Choosing N-representability conditions beyond P, Q and G: 6 electrons in 6 orbitals of Cu(CH₃)₃ with its Cu–C2, Cu–C6 and Cu–C10 bonds stretched to 3.95 Å

Cu(CH₃)₃, trigonal planar at the metal, with its Cu–C2, Cu–C6 and Cu–C10 bonds stretched from 1.91 to 3.95 Å. Bond lengths in Å: C10–H11 1.10. We keep 6 electrons in 6 atom-centred combinations of RHF/def2-SVP orbitals, and freeze the other 50. They are 1 = sp(C10→H11), 2 = s(H11), 3 = p(C2), 4 = p(C6), 5 = s(Cu), 6 = sp(C10→Cu).

H = Σ h_pq E_pq + ½ Σ (pq|rs)(E_pq E_rs − δ_qr E_ps), where E_pq = a_p†a_q + b_p†b_q, and a and b annihilate up and down electrons. Our bounds are for this finite model, defined by these rounded integrals, with h_pq = h_qp, (pq|rs) = (qp|rs) = (rs|pq) and all others zero. Repulsion integrals under 2 were replaced by their mean field. All energies are in millihartree.
h11 = −1792, h22 = −1496, h33 = −846, h44 = −846, h55 = −908, h66 = −1639, h12 = −409, h15 = −12, h16 = −111, h23 = −3, h24 = −3, h25 = −13, h26 = −34, h34 = −8, h35 = 7, h36 = 9, h45 = 7, h46 = 9, h56 = −13
(11|11) = 785, (11|22) = 489, (11|33) = 80, (11|44) = 80, (11|55) = 140, (11|66) = 530, (22|22) = 791, (22|33) = 75, (22|44) = 75, (22|55) = 122, (22|66) = 338, (33|33) = 551, (33|44) = 93, (33|55) = 143, (33|66) = 87, (44|44) = 551, (44|55) = 143, (44|66) = 87, (55|55) = 268, (55|66) = 160, (66|66) = 560
(12|12) = 15, (16|16) = 48, (26|26) = 7, (34|34) = 2, (35|35) = 2, (45|45) = 2, (56|56) = 4
(11|12) = 5, (11|15) = 7, (11|16) = 29, (11|35) = 5, (11|36) = −7, (11|45) = 5, (11|46) = −7, (11|56) = −13, (22|12) = 27, (22|15) = 5, (22|16) = 21, (22|25) = −6, (22|26) = −29, (22|35) = 4, (22|36) = −2, (22|45) = 4, (22|46) = −2, (22|56) = −2, (33|34) = −15, (33|35) = 4, (33|36) = −5, (33|45) = −3, (33|46) = 2, (33|56) = −4, (44|34) = −15, (44|35) = −3, (44|36) = 2, (44|45) = 4, (44|46) = −5, (44|56) = −4, (55|16) = 3, (55|26) = 4, (55|34) = 2, (55|35) = 4, (55|45) = 4, (55|56) = −3, (66|12) = −13, (66|16) = 28, (66|26) = 14, (66|35) = 6, (66|36) = −5, (66|45) = 6, (66|46) = −5, (66|56) = −3
(12|16) = 4, (12|26) = −3, (15|16) = −3

How cheaply can we bound the energy E of the lowest singlet to within 0.4? The variational 2-RDM (two-electron reduced density matrix) lower bound, or bootstrap, is a semidefinite program. Its unknowns are the one- and two-body moments (expectation values), and it minimizes ⟨H⟩ under conditions that the true state meets. The moments that it finds, the minimizer, need not be those of any state. They can be taken real, and averaged over spin rotations. We start with the sum rules ⟨N⟩ = 6, ⟨E_pq N⟩ = 6⟨E_pq⟩ and ⟨S²⟩ = 0, and with ⟨O†O⟩ ≥ 0 for every O that removes two electrons (the P condition), adds two (Q) or moves one (G). At each step we try further conditions, going on to larger ones, up to a limit, if none gains much. We shortlist them by their results, and from that list keep the cheapest that meets the target, or else the cheapest that gains at least nine tenths as much as the best.

For orbital 1, say, α1 = a1†a1, β1 = b1†b1, α1′ = 1 − α1, n1 = E11, m1 = 2 − n1, q1 = n1 − 1, S1 is its spin, and s1 projects on single occupation. A configuration lists the number of electrons in each orbital. The upper bound comes from a trial state, here the lowest singlet eigenvector, at −5619.080. Its main configurations, with their weights rounded down, are 111111 49.4%, 201111 22.5%, 021111 12.8%, 111102 5.7%, 201102 2.1%, 021102 1.8%. Numbers are computed in floating point unless they are called proved. Proved bounds are rounded outwards. Unproved energies and gains can be off by 1 in their last digit, as we round them so that they add up. Working uses the printed numbers, an expectation value given without working uses the unrounded moments, and a 0 may be a small number rounded.

Step 1. P, Q and G give −5622.782, which leaves a gap of 3.702. We show a few of the moments, rounded, in units of 10⁻⁴. We mostly pick ones that differ a lot from the trial state's, or that a test below depends on.
moment | meaning | trial state | minimizer
S3·S6 | spin correlation of p(C2) and sp(C10→Cu) | −36 | −546
S4·S6 | spin correlation of p(C6) and sp(C10→Cu) | −36 | −546
E53 | an electron from p(C2) to s(Cu) | −780 | −1115
E43m3 | an electron from p(C2) to p(C6), times holes in p(C2) | 995 | 605
E43n4 | an electron from p(C2) to p(C6), times electrons in p(C6) | 933 | 1160
E43q5 | an electron from p(C2) to p(C6), times excess electrons in s(Cu) | −138 | −1222
E63E46 | electrons from p(C2) to sp(C10→Cu) and from sp(C10→Cu) to p(C6) | −1005 | −2036
Against the trial state, the minimizer changes the terms of H that move no electrons by −3.84. Among the others, it saves most on moving an electron from p(C2) to s(Cu) (−1.76), then an electron from p(C6) to s(Cu) (−1.76), then an electron from p(C2) to p(C6) (−1.61).

To find the numbered tests, we scan thousands of simple inequalities at the minimizer, and pick a few that it breaks, favouring short ones with a large estimated gain.

Erdahl's T2 condition is ⟨O†O + OO†⟩ ≥ 0 for any sum O of products of a creator followed by two annihilators. The three-body terms cancel.
(1) This tests the amplitude for moving an electron from p(C2) to p(C6) with the T2 operators u = b3†a5a6, v = b4†a5a6 and w = b3†a3a6, writing (u,v) for ⟨u†v + vu†⟩.
(u,u) = ⟨β3′α5α6 + β3α5′α6′⟩ = ⟨¼ − ¼ q3q5 − ¼ q3q6 + ¼ q5q6 + ⅓ S3·S5 + ⅓ S3·S6 + ⅓ S5·S6⟩ = 2500 − ¼(−121) − ¼(4) + ¼(−1130) + ⅓(−485) + ⅓(−546) + ⅓(−5424) ≈ 95
(v,v) = ⟨β4′α5α6 + β4α5′α6′⟩ = ⟨¼ − ¼ q4q5 − ¼ q4q6 + ¼ q5q6 + ⅓ S4·S5 + ⅓ S4·S6 + ⅓ S5·S6⟩ = 2500 − ¼(−121) − ¼(4) + ¼(−1130) + ⅓(−485) + ⅓(−546) + ⅓(−5424) ≈ 95
(w,w) = ⟨α3β3′α6 + α3′β3α6′⟩ = ⟨½ s3 + ⅔ S3·S6⟩ = ½(9798) + ⅔(−546) = 4535
(u,v) = ⟨b4†b3 − b4†b3α5 − b4†b3α6⟩ = ⟨−⅙ E43 − ⅓ E43q5 − ⅓ E43q6 − ⅙ E53E45 − ⅙ E63E46⟩ = −⅙(1766) − ⅓(−1222) − ⅓(787) − ⅙(−337) − ⅙(−2036) ≈ 246
(u,w) = ⟨−a5†a3β3 + a5†a3α6⟩ = ⟨−⅓ E53 + ½ E53m3 + ⅙ E53q6 − ⅙ E63E56⟩ = −⅓(−1115) + ½(−588) + ⅙(−362) − ⅙(1872) ≈ −295
(v,w) = ⟨−a5†b3†b4a3⟩ = ⟨−⅙ E54 − ⅙ E54q3 − ⅓ E34E53⟩ = −⅙(−1115) − ⅙(164) − ⅓(−938) ≈ 471
For O = 5u − 5v + w, (O,O) = 25(95) + 25(95) + 4535 − 50(246) + 10(−295) − 10(471) = −10675, which is impossible. The trial state gives 8125.

T1 is like T2, but for products of three annihilators.
(2) This tests the amplitude for moving an electron from p(C2) to p(C6) with the T1 operators u = a3b3a4 and v = a3a4b4.
(u,u) = ⟨α3β3α4 + α3′β3′α4′⟩ = ⟨½ − ½ s3 + ½ q3q4⟩ = 5000 − ½(9798) + ½(−72) = 65
(v,v) = ⟨α3α4β4 + α3′α4′β4′⟩ = ⟨½ − ½ s4 + ½ q3q4⟩ = 5000 − ½(9798) + ½(−72) = 65
(u,v) = ⟨b4†b3 − b4†b3α3 − b4†b3α4⟩ = ⟨−½ E43n4 + ½ E43m3⟩ = −½(1160) + ½(605) = −277.5
For O = u + v, (O,O) = 65 + 65 + 2(−277.5) = −425, which is impossible. The trial state gives 125. Mixing in 425/550 ≈ 77% of the trial state would repair it, so alone it can close at most that much of the gap.

Braces limit O to some orbitals. Three sets in braces give the orbitals for each of O's three factors. Doublet or quartet limits O to that spin. We can ask that a few orbitals have a positive reduced density matrix, with only the electron numbers and spins that the other orbitals can complete. Its higher moments are new unknowns, shared with any other condition on those orbitals.
A condition's cost is its number of Lagrange multipliers: one for an equation or inequality, and r(r + 1)/2 for each spin block with r rows, which makes 2034 for P, Q and G. Its least eigenvalue is that of its matrix at the current minimizer, in the moments' units, with a row for each distinct product of operators. Its gain is the rise in the bound when we add it and solve again. A density matrix has a row for each allowed state. Higher moments are chosen to make the least eigenvalue as large as possible, even where kept conditions share them.
To search for good orbitals for a type of condition, we estimate the gains of many choices, solve with up to three of the most promising, and list the best. Other candidates may just take the orbitals of a numbered test. In all we solve with 14 conditions, and list 8.
condition | cost | least eigenvalue | gain
(2) alone | 1 | – | 0.444
(1) with any coefficients | 6 | −213 | 0.274
(2) for every choice of orbitals | 15 | – | 0.444
T1 on {3,4,5} | 37 | −299 | 1.287
density matrix of {3,4,5} | 105 | −38 | 1.900
quartet T2 on {3,4,5,6} | 300 | −382 | 1.478
doublet T2 on {3,4,5}†{3,4}{3,4,5} | 300 | −492 | 1.070
density matrices of {1,3,4}, {3,4,5} and {3,4,6} | 315 | −38 | 2.135
We keep the density matrices of {1,3,4}, {3,4,5} and {3,4,6}, and the gap falls to 1.567.

Step 2.
moment | meaning | trial state | minimizer
S1·S5 | spin correlation of sp(C10→H11) and s(Cu) | −241 | −340
S1·S6 | spin correlation of sp(C10→H11) and sp(C10→Cu) | 181 | 319
S2·S5 | spin correlation of s(H11) and s(Cu) | 115 | 242
E53 | an electron from p(C2) to s(Cu) | −780 | −833
E51m1 | an electron from sp(C10→H11) to s(Cu), times holes in sp(C10→H11) | −311 | −250

(3) This tests the amplitude for moving an electron from s(Cu) to sp(C10→Cu) with the T2 operators u = b5†a1a2, v = b1†a1a2 and w = b6†a1a2.
(u,u) = ⟨α1α2β5′ + α1′α2′β5⟩ = ⟨¼ + ¼ q1q2 − ¼ q1q5 − ¼ q2q5 + ⅓ S1·S2 + ⅓ S1·S5 + ⅓ S2·S5⟩ = 3
(v,v) = ⟨α1β1′α2 + α1′β1α2′⟩ = ⟨½ s1 + ⅔ S1·S2⟩ = 41
(w,w) = ⟨α1α2β6′ + α1′α2′β6⟩ = ⟨¼ + ¼ q1q2 − ¼ q1q6 − ¼ q2q6 + ⅓ S1·S2 + ⅓ S1·S6 + ⅓ S2·S6⟩ = 83
(u,v) = ⟨b5†b1 − b5†b1α1 − b5†b1α2⟩ = ⟨−⅓ E51 + ½ E51m1 − ⅓ E51q2 − ⅙ E21E52⟩ = 14
(u,w) = ⟨b6†b5 − b6†b5α1 − b6†b5α2⟩ = ⟨−⅙ E65 − ⅓ E65q1 − ⅓ E65q2 − ⅙ E15E61 − ⅙ E25E62⟩ = 32
(v,w) = ⟨b6†b1 − b6†b1α1 − b6†b1α2⟩ = ⟨−⅓ E61 + ½ E61m1 − ⅓ E61q2 − ⅙ E21E62⟩ = −27
For O = 3u − v − w, (O,O) = 9(3) + 41 + 83 − 6(14) − 6(32) + 2(−27) = −179, which is impossible. The trial state gives 86.

(4) This tests the spins and occupations of sp(C10→H11), s(H11) and sp(C10→Cu) with the T1 operators u = a1a2b6, v = a1b2a6 and w = a2a6b6.
(u,u) = ⟨α1α2β6 + α1′α2′β6′⟩ = ⟨¼ + ¼ q1q2 + ¼ q1q6 + ¼ q2q6 + ⅓ S1·S2 − ⅓ S1·S6 − ⅓ S2·S6⟩ = −2, which is already impossible
(v,v) = ⟨α1β2α6 + α1′β2′α6′⟩ = ⟨¼ + ¼ q1q2 + ¼ q1q6 + ¼ q2q6 − ⅓ S1·S2 + ⅓ S1·S6 − ⅓ S2·S6⟩ = 3094
(w,w) = ⟨α2α6β6 + α2′α6′β6′⟩ = ⟨½ − ½ s6 + ½ q2q6⟩ = 645
(u,v) = ⟨−a2†b6†b2a6⟩ = ⟨⅔ S2·S6⟩ = −211
(u,w) = ⟨a6†a1 − a6†a1α2 − a6†a1β6⟩ = ⟨⅓ E61 − ½ E61n6 − ⅙ E61q2 + ⅙ E21E62⟩ = 63
(v,w) = ⟨−a2†b6†b2a1⟩ = ⟨−⅙ E61 − ⅙ E61q2 − ⅓ E21E62⟩ = −262
For O = 17u + v − w, (O,O) = 289(−2) + 3094 + 645 + 34(−211) − 34(63) − 2(−262) = −5631, which is impossible. The trial state gives 638.

We solve with 15 conditions, and list 7.
condition | cost | least eigenvalue | gain
(3) with any coefficients | 6 | −17 | 0.072
T1 on {2}{6}{1,6} | 7 | −31 | 0.674
T1 on {1,2,6} | 37 | −34 | 0.764
density matrix of {3,4,5} | 105 | 0 | 0.000
density matrix of {1,2,6} | 105 | −3.2 | 0.897
doublet T2 on {1,2,6}†{1,6}{1,2,6} | 300 | −35 | 0.681
quartet T2 on {1,2,5,6} | 300 | −35 | 0.788
The last addition has cut the gain of the density matrix of {3,4,5} from 1.900 to 0.000. We keep the density matrix of {1,2,6}, and the gap falls to 0.670.

Step 3.
moment | meaning | trial state | minimizer
q1q6 | excess electrons in sp(C10→H11) times excess electrons in sp(C10→Cu) | −100 | −118
S3·S5 | spin correlation of p(C2) and s(Cu) | −10 | −80
S4·S5 | spin correlation of p(C6) and s(Cu) | −10 | −80
E53 | an electron from p(C2) to s(Cu) | −780 | −822
E61E56 | electrons from sp(C10→H11) to sp(C10→Cu) and from sp(C10→Cu) to s(Cu) | 365 | 511

(5) This tests the amplitude for moving an electron from sp(C10→H11) to s(Cu) with the T1 operators u = a1a2a6 and v = a2a5a6.
(u,u) = ⟨α1α2α6 + α1′α2′α6′⟩ = ⟨¼ + ¼ q1q2 + ¼ q1q6 + ¼ q2q6 + ⅓ S1·S2 + ⅓ S1·S6 + ⅓ S2·S6⟩ = 2500 + ¼(−4089) + ¼(−118) + ¼(−45) + ⅓(−4298) + ⅓(185) + ⅓(−198) = 0
(v,v) = ⟨α2α5α6 + α2′α5′α6′⟩ = ⟨¼ + ¼ q2q5 + ¼ q2q6 + ¼ q5q6 + ⅓ S2·S5 + ⅓ S2·S6 + ⅓ S5·S6⟩ = 2500 + ¼(−34) + ¼(−45) + ¼(−1148) + ⅓(146) + ⅓(−198) + ⅓(−6309) ≈ 73
(u,v) = ⟨a5†a1 − a5†a1α2 − a5†a1α6⟩ = ⟨⅙ E51 − ⅙ E51q2 − ⅙ E51q6 + ⅙ E21E52 + ⅙ E61E56⟩ = ⅙(−536) − ⅙(105) − ⅙(−342) + ⅙(−16) + ⅙(511) ≈ 33
For O = 3u − v, (O,O) = 9(0) + 73 − 6(33) = −125, which is impossible. The trial state gives 27.3.

We solve with 14 conditions, and list 6.
condition | cost | least eigenvalue | gain
T1 on {2}{6}{1,5} | 13 | −13 | 0.095
doublet T2 on {5,6}†{1,2}{2,6} | 105 | −17 | 0.019
density matrix of {1,2,5} | 105 | −1.7 | 0.026
T1 on {1,2,5,6} | 220 | −30 | 0.277
quartet T2 on {1,2,5,6} | 300 | −30 | 0.242
density matrices of {1,2,5}, {3,5,6} and {4,5,6} | 315 | −1.9 | 0.089
We keep T1 on {1,2,5,6}, and the gap falls to 0.393.

T2′ extends T2 by letting each of its two squares add its own single annihilators, on any of the same orbitals, to O.
These three additions cost 640, and meet the target. Leaving out each addition in turn would lose 1.757, 0.047 and 0.277. For comparison, P, Q and G would leave 0.299 with all of T1 at a cost of 2695, or 0.075 with all of T2′ at a cost of 30201.

For the conditions that we kept, the Lagrange multipliers write H as a constant plus terms with nonnegative expectation values (a sum-of-squares certificate, too long to print). Rounding them and the trial state, checking in exact arithmetic and rounding the result outwards proves −5619.474 ≤ E ≤ −5619.080.
Evaluating the certificate in the trial state shows where the remaining gap is, rounded so as to add up: 0.044 in P, 0.044 in Q, 0.236 in G, 0.014 in the density matrices of {1,3,4}, {3,4,5} and {3,4,6}, 0.008 in the density matrix of {1,2,6} and 0.047 in T1 on {1,2,5,6}.